Relaxation rate of a birth–death process with pairwise autocatalysis

A count n = 0, 1, 2, … rises by one at rate b(n) = 3 + 0.5n(n − 1) (inflow + pairwise autocatalysis) and falls by one at rate d(n) = n(n + 1) (recombination with an excess partner). Bound the generator's gap Δ, with no cut-off on n.

Bounds are rounded outwards (lower ones down, upper ones up), and the constant B in Hardy's inequality is rounded up. Percentages come from the printed bounds.

For any observable f, the differences f(n+1) − f(n) decay under a tridiagonal matrix whose row n is −d(n), a(n) = b(n) + d(n+1), −b(n+1). Constants drop out, so its lowest level is Δ. A positive trial vector with successive ratios v(n) gives Chen's Barta-type bound Δ ≥ inf κ(n), κ = a(n) − d(n)/v(n−1) − b(n+1)v(n).
With v = 1, κ = n + 2, and runs 2, 3, 4, 5, 6, 7, …. Its least value is at n = 0, so Δ ≥ 2.

From π(n+1)/π(n) = b(n)/d(n+1), the equilibrium π runs 0.277, 0.416, 0.208, 0.069, 0.021, 0.0062, …, with median 1. Hardy's inequality gives Δ ≥ 1/(4B), where B is the largest product of a tail's probability and the resistance Σ1/(πb) between it and the median. From the unrounded π, the largest on each side are 1/b(0) = 1/3 for n = 0 and 0.307 × 0.802 for n ≥ 2. So Δ ≥ 1/(4 × 0.334) ≥ 0.748.

To force κ ≥ x, take p(n) = b(n+1)v(n) from the pivots p(n) = a(n) − x − b(n)d(n)/p(n−1):
n | b | d | a | p at x = 3.05, rounded down | at 3.06, up
0 | 3 | 0 | 5 | 1.95 | 1.94
1 | 3 | 2 | 9 | 2.87 | 2.85
2 | 4 | 6 | 16 | 4.58 | 4.52
3 | 6 | 12 | 26 | 7.22 | 7.02
4 | 9 | 20 | 39 | 11 | 10.3
5 | 13 | 30 | 55 | 16.4 | 14.1
6 | 18 | 42 | 74 | 24.8 | 17.4
7 | 24 | 56 | 96 | – | 15.7
8 | 31 | 72 | 121 | – | −24.2
As p(6) ≥ b(7), continue with v = 1. Then κ(7 + j) − 3.05 ≥ j + 5.95 ≥ 0, so Δ ≥ 3.05. The pivot −24.2 shows that a finite block has a level at or below 3.06, so Δ ≤ 3.06.

The same two tests, with x optimized:
pivots kept | tail v | Δ ≥ | Δ ≤ | width over the best upper bound | seconds
2 | 1 | 2.55 | 3.84 | 42% | 0.02
4 | 1 | 2.981 | 3.20 | 7.2% | 0.02
6 | 1 | 3.0476 | 3.080 | 1.1% | 0.02
8 | 1 | 3.0555 | 3.0603 | 0.16% | 0.02
10 | 1 | 3.05650 | 3.05724 | 0.024% | 0.02
12 | 1 | 3.05663 | 3.05676 | 0.0043% | 0.02
14 | 1 | 3.05665 | 3.05668 | <0.001% | 0.02

So 3.05665 ≤ Δ ≤ 3.05668, a width of under 0.001% of the upper bound. Hardy reaches 24% of that bound, and v = 1 reaches 65%. The test function n has ⟨b⟩/Var n ≈ 3.66/1.11, about 1.08 times that bound (uncertified).